Gap between bands −2 and −1 in the continuum model of graphene twisted by 1.25°, with a 100 meV bias

Write wave vectors in the basis of two unit moiré reciprocal vectors, the second 60° anticlockwise of the first, so that G has integer entries and K = (1/3, 1/3). In one valley and in meV, layer 1 has 375 σ·p + 50 with p = k + G + K, and layer 2 has 375 σ·p − 50 with p = k + G − K. Tunnelling from 2 to 1 is T = Σ (60 + 100 σ·n) exp(iq·r), over q = (−1/3, −1/3), (2/3, −1/3), (−1/3, 2/3), where n is q's direction turned anticlockwise by 90°. Number the bands in order as …, −1, 1, …, continuing from the bare cones. Bound Δ = min E₋₁(k) − max E₋₂(k).

Bounds, including those on ‖W‖ and |k| below, are rounded outwards (lower ones down, upper ones up). Percentages and bounds on Δ come from the printed numbers.

T is 60 times one sum of three phases on its diagonal, and 100 times two others off it, and the three sums' squared sizes add up to 9. So W, which is all of H but the kinetic term, has ‖W‖ ≤ 3√(60² + 100²) + 50 ≤ 400.

H has no lowest level, so a truncated matrix A gives no bound by itself. In the window |E| < 200, and for |k| ≤ 0.578, an omitted wave keeps a margin d = 375(|G ± K| − 0.578) − 400 − 200. If every d is positive, the omitted block of H − E has an inverse between ±1/d, even while W is being switched on. So by the Schur complement, with N states kept, bands −2 and −1 lie between levels N/2 − 1 and N/2 of A − R and the same levels of A + R, where R = Σ W|p⟩⟨p|W/d over the omitted states. A bound counts only if it falls inside the window. Where a coarse search puts the edges:

states | least d | E₋₂ at (1/18, 1/18), in A | certified | E₋₁ at Γ, in A | certified
24 | 375(√(7/3) − 0.578) − 600 ≈ −244 | −80.12 | no bound | −32.25 | no bound
48 | 375(√(13/3) − 0.578) − 600 ≈ −36 | −79.28 | no bound | −31.78 | no bound
108 | 375(√(25/3) − 0.578) − 600 ≈ 266 | −79.260 | [−79.262, −79.258] | −31.784 | [−31.786, −31.782]

In A, E₋₂ is too low with 24 or 48 states, and E₋₁ is too low with 24 states. Threefold rotations leave 1/3 of the zone, a polygon with corners Γ = (0, 0), M′ = (1/2, −1/2), M = (0, 1/2), K′ = (2/3, −1/3) and K = (1/3, 1/3).

k | bare cones | E₋₂ | E₋₁
Γ | −217, −217 | [−83.9, −83.8] | [−31.8, −31.7]
M′ | −108, −108 | [−136.4, −136.3] | [−11.9, −11.8]
K | −217, 0 | [−128.7, −128.6] | [−4.1, −3.9]
K′ | −217, 0 | [−169.3, −169.0] | [3.9, 4.0]

A is affine in k. On a triangle, the top Ritz value of A + R in the centre's states up to band −2 is convex, and so greatest at a corner. Six triangles give E₋₂ ≤ −46.1:

corners | top Ritz value there
Γ, M, (1/6, 1/6) | −47.7, −129.4, −94.7
Γ, (1/3, −1/6), K | −46.1, −76.7, −106.6
Γ, M′, (1/3, −1/6) | −47.6, −128.8, −107.0
(1/6, 1/6), M, K | −96.2, −128.6, −119.9
(1/3, −1/6), M′, K′ | −108.2, −130.2, −162.4
(1/3, −1/6), K′, K | −94.5, −155.6, −88.3

For E₋₁, add to A − R a large multiple of the projector on the centre's states up to band −2. By its rank, the least eigenvalue is still at most the level that bounds E₋₁. That is concave, and so least at a corner. Six triangles give E₋₁ ≥ −57.4:

corners | least eigenvalue there
Γ, M, (1/6, 1/6) | −57.4, −26.9, −18.8
Γ, (1/4, −1/4), (1/3, −1/6) | −50.1, −16.6, −15.9
Γ, K′, K | −57.1, −33.8, −47.9
(1/6, 1/6), M, K | −21.5, −20.4, −13.6
(1/4, −1/4), M′, (1/3, −1/6) | −15.2, −18.2, −15.8
(1/3, −1/6), M′, K′ | −16.8, −19.4, −4.1

Conversely, E₋₂ ≥ −77.459 at about (0.102, 0.016), found by the bisection below, and E₋₁ ≤ −31.782 at Γ, so Δ ≤ 45.677. The slack is the distance to that, as a share of its size. Now bisect the worst cell repeatedly, each half keeping its parent's bound if that is better.

triangles | max E₋₂ ≤ | min E₋₁ ≥ | Δ ≥ | slack | time
6 + 6 | −46.1 | −57.4 | −11.3 | 125% | 0.3 s
24 + 24 | −76.0 | −35.9 | 40.1 | 12% | 1.3 s
100 + 100 | −77.447 | −31.786 | 45.661 | 0.035% | 4.8 s

So 45.661 ≤ Δ ≤ 45.677 meV. Discarding the cells whose bounds rule them out puts the maximum within 0.049 of (0.102, 0.016) and the minimum within 0.0091 of Γ, up to symmetry, so the gap is indirect.